Self-gravitating matter in 3D: 20 fermions (13 up, 7 down)

In the 3D continuum, with ħ = G = m = 1, 20 fermions (13 up, 7 down) have H = Σ pᵢ²/2 − Σ 1/rᵢⱼ, with 190 pairs. Bound the lowest energy E at zero total momentum.

Final and intermediate bounds are rounded outwards (lower ones down, upper ones up). Gaps come from the printed bounds.

1. Pairs. Since Σ pᵢ² = Σ (pᵢ − pⱼ)²/20, H is 1/10 of a sum over pairs of −∇² − 10/r, whose lowest even and odd levels are −25 and −25/4. Ignoring the Pauli principle, E ≥ −19·25 = −475.
The swaps of internal states sum to at least the total content (column − row) of the Young diagram with rows 13, 7, which is 78 + 14 = 92. So on average at least 141 pairs are odd in space, and E ≥ −(1/10)(49·25 + 141·(25/4)) = −1685/8 ≥ −210.7.

2. Each particle as a nucleus. Following Lévy-Leblond, H = Σᵢ Σⱼ (pⱼ²/38 − 1/(2rᵢⱼ)) over j ≠ i. For each i the other 19 are independent fermions with levels −19/(8n²), where n = 1, 2, 3, … has 1, 4, 9, … orbitals.
For 20 choices of i they fill the shells as 2, 8, 9, and Σ 1/n² = 2 + 8/4 + 9/9 = 5.
So E ≥ −(19/8)·(20·5) = −237.5.

3. A determinant. Fill the unit oscillator's orbitals, labelled by Cartesian quanta: (0,0,0) (1,0,0) (0,1,0) (0,0,1) (2,0,0) (1,1,0) (1,0,1) (0,2,0) (0,1,1) (0,0,2) (3,0,0) (2,1,0) (0,3,0) for spin up; (0,0,0) (1,0,0) (0,1,0) (0,0,1) (2,0,0) (1,1,0) (0,2,0) for spin down. The pair distribution follows from the form factors ⟨a|e^(ik·r)|b⟩, quoted without e^(−x/2), where x = k²/2. Each mode contributes the Laguerre polynomial Lₙ(y) on the diagonal, and the squared modulus (m!/n!)y^(n−m)[Lₘ^(n−m)(y)]² between m < n quanta, with y half the square of that component of k.
Averaged over directions, the square of the diagonal form factors' sum is 400 − 440x + 2851x²/15 − 4292x³/105 + 1471x⁴/315 − 314x⁵/1155 + 703x⁶/108108.
Exchange removes the sum of all squared moduli, 13 + 104x²/15 − 188x³/105 + 19x⁴/30 − 233x⁵/3465 + 703x⁶/108108 (spin up) and 7 + 2.6x² − 8x³/21 + 32x⁴/315 (spin down).
Halving the rest, Σ⟨e^(ik·rᵢⱼ)⟩ = (190 − 220x + 1354x²/15 − 2032x³/105 + 2479x⁴/1260 − 709x⁵/6930)e^(−x). By Fourier transformation, xʲe^(−x) adds to ⟨rˢ⟩ the Gaussian's value times (−s/2)(1 − s/2)…(j − 1 − s/2).
In Σ⟨1/rᵢⱼ⟩ the powers of x count as 1, 1/2, 3/4, 15/8, … times √(2/π), which gives (190 − 110 + 67.7 − 254/7 + 2479/192 − 2127/704)·√(2/π) ≥ 96.786.
No particle can lose a quantum, so the centre of mass is in its ground state, and the relative motion has the oscillator energy 33 + 57/2 = 123/2, half of it kinetic.
The best dilation gives E ≤ −96.786²/123 ≤ −76.1. Jensen's inequality with Σ⟨rᵢⱼ²⟩ = 1230 would have given only −190³/(1230·123) ≤ −45.3.

Result: −210.7 ≤ E ≤ −76.1. Relative to the trial state's total binding, 76.1, the gaps are 524% (pairs), 177% (even and odd pairs) and 212% (Lévy-Leblond). As bosons in one Gaussian, the 20 would reach −(190·√(2/π))²/57 ≤ −403.1, so the Pauli principle costs at least 192.4.

Second case. With ħ = G = m = 1, 20 fermions (12 up, 8 down) have H = Σ pᵢ²/2 − Σ 1/rᵢⱼ, with 190 pairs.

1. Pairs. Since Σ pᵢ² = Σ (pᵢ − pⱼ)²/20, H is 1/10 of a sum over pairs of −∇² − 10/r, whose lowest even and odd levels are −25 and −25/4. Ignoring the Pauli principle, E ≥ −19·25 = −475.
The swaps of internal states sum to at least the total content (column − row) of the Young diagram with rows 12, 8, which is 66 + 20 = 86. So on average at least 138 pairs are odd in space, and E ≥ −(1/10)(52·25 + 138·(25/4)) = −865/4 ≥ −216.3.

2. Each particle as a nucleus. As in the last case.

3. A determinant. Fill the unit oscillator's orbitals, labelled by Cartesian quanta: (0,0,0) (1,0,0) (0,1,0) (0,0,1) (2,0,0) (1,1,0) (1,0,1) (0,2,0) (0,1,1) (0,0,2) (3,0,0) (0,3,0) for spin up; (0,0,0) (1,0,0) (0,1,0) (0,0,1) (2,0,0) (1,1,0) (1,0,1) (0,2,0) for spin down.
Averaged over directions, the square of the diagonal form factors' sum is 400 − 1280x/3 + 2608x²/15 − 3596x³/105 + 379x⁴/108 − 5x⁵/27 + 118x⁶/27027.
Exchange removes the sum of all squared moduli, 12 + 6.2x² − 53x³/35 + 125x⁴/252 − 10x⁵/231 + 118x⁶/27027 (spin up) and 8 + 49x²/15 − 18x³/35 + 43x⁴/315 (spin down).
Halving the rest, Σ⟨e^(ik·rᵢⱼ)⟩ = (190 − 640x/3 + 82.2x² − 3383x³/210 + 5437x⁴/3780 − 295x⁵/4158)e^(−x).
In Σ⟨1/rᵢⱼ⟩ the powers of x count as 1, 1/2, 3/4, 15/8, … times √(2/π), which gives (190 − 320/3 + 61.65 − 3383/112 + 5437/576 − 1475/704)·√(2/π) ≥ 97.439.
No particle can lose a quantum, so the centre of mass is in its ground state, and the relative motion has the oscillator energy 32 + 57/2 = 121/2, half of it kinetic.
The best dilation gives E ≤ −97.439²/121 ≤ −78.4. Jensen's inequality with Σ⟨rᵢⱼ²⟩ = 1210 would have given only −190³/(1210·121) ≤ −46.8.

Result: −216.3 ≤ E ≤ −78.4. Relative to the trial state's total binding, 78.4, the gaps are 506% (pairs), 176% (even and odd pairs) and 203% (Lévy-Leblond). As bosons in one Gaussian, the 20 would reach −(190·√(2/π))²/57 ≤ −403.1, so the Pauli principle costs at least 186.8.